Quadrupole sum rules for the m = 0 state of planar hydrogen with flux 1/4, and the bounds that they give

In atomic units and the continuum, H = −½∇² − 1/r in the plane, with an Aharonov–Bohm flux at the origin that shifts each angular momentum m to m + 1/4 (with solutions regular there), and ψ is its nodeless state with m = 0, of energy E = −8/9. The operator W = (x + iy)² raises its angular momentum by 2. Let w be the weights of the normalized Wψ on the levels of H, continuum included, and ω their energies above E, in units of 2|E|. From the sums t_k = Σw/ωᵏ, bound the weight C in the continuum; and the weight w₁ of the lowest line. Bounds are rounded outwards. Widths are taken from the printed bounds; other table entries, intermediate steps and diagnostics use unrounded values.

With s = 4r/3, the reduced radial function of Wψ is g = s^(11/4) e⁻ˢ, with the moments ⟨s⁻²⟩ = 16/99, ⟨s⁻¹⟩ = 4/11, ⟨s⟩ = 13/4, ⟨s²⟩ = 195/16 and ⟨s³⟩ = 3315/64. In its channel, K = (H − E)/(2|E|) acts as K sʲg = [(j + 2)sʲ⁻¹ − ½j(j + 9/2)sʲ⁻²]g. Its lowest levels are ω₁ = ½(1 − (3/11)²) = 56/121 and ω₂ = ½(1 − (1/5)²) = 12/25, and the continuum starts at ½. Since Kg = 2g/s, t₋₁ = 8/11 and t₋₂ = 64/99.

Inverse powers stay polynomial (Dalgarno–Lewis). Matching from the top power down gives K⁻¹g = (11/24 + s/3)g, K⁻²g = (11/24 + s/3 + s²/12)g and K⁻³g = (1837/3072 + 167s/384 + 25s²/192 + s³/60)g. So t₁ = 11/24 + 13/12 = 37/24, t₂ = ‖K⁻¹g‖²/‖g‖² = 121/576 + 143/144 + 65/48 = 491/192, and likewise t₃ = 6853/1536, t₄ = 33073/4096 and t₅ = 1476785/98304. All sums to t₁₈ take 33 ms in exact arithmetic. They are moments in u = 1/ω, which lies between 0 and 121/56. Gauss's rule with k free nodes matches 2k moments, and Radau's, with one more node fixed, matches 2k + 1. If a function's next derivative keeps one sign, so does the error of either.

The continuum is u ≤ 2. Under the weights w, u has mean 37/24 and variance 491/192 − (37/24)² = 13/72. By Cantelli, C ≥ (11/24)²/(13/72 + (11/24)²) = 121/225 ≈ 0.5377. With k = 2, the rule that has a node at 2 puts the rounded weights 0.1032 at 0.6514, 0.5019 at 1.364 and 0.3948 at 2.000. Its weight below 2, without and with that node, encloses C (Chebyshev–Markov–Stieltjes). The width is that node's weight.
k | last sum used | lower | upper | width/C
1 | t₂ | 0.53 | 1.00 | 56%
2 | t₄ | 0.60 | 1.00 | 47%
3 | t₆ | 0.60 | 1.00 | 47%
4 | t₈ | 0.663 | 0.980 | 38%
5 | t₁₀ | 0.716 | 0.937 | 26%
6 | t₁₂ | 0.747 | 0.916 | 20%
The closed-form spectrum gives C = 0.843385 to six digits (uncertified).

Under the weights w, u has mean 37/24 and variance 491/192 − (37/24)² = 13/72. Cantelli's inequality limits the line at u₁ = 121/56 to w₁ ≤ (13/72)/(13/72 + (13/21)²) = 49/153 ≈ 0.3203. Every other state has u ≤ u₂ = 25/12, where u(u − u₂) ≤ 0. So w₁ ≥ (t₂ − u₂t₁)/(u₁(u₁ − u₂)) = (−377/576)/(1573/9408) = −1421/363 ≈ −3.915, which says nothing. Higher rungs use the best p(u)² of degree 2k from above, and u(u − u₂)p(u)² from below.
k | last sum used | lower | upper | width/w₁
1 | t₂ | 0 | 0.321 | 419%
2 | t₄ | 0 | 0.175 | 229%
3 | t₆ | 0 | 0.124 | 162%
4 | t₈ | 0.024 | 0.101 | 101%
5 | t₁₀ | 0.0577 | 0.0888 | 41%
6 | t₁₂ | 0.0692 | 0.0829 | 18%
The closed-form spectrum gives w₁ = 0.0765713 to six digits (uncertified).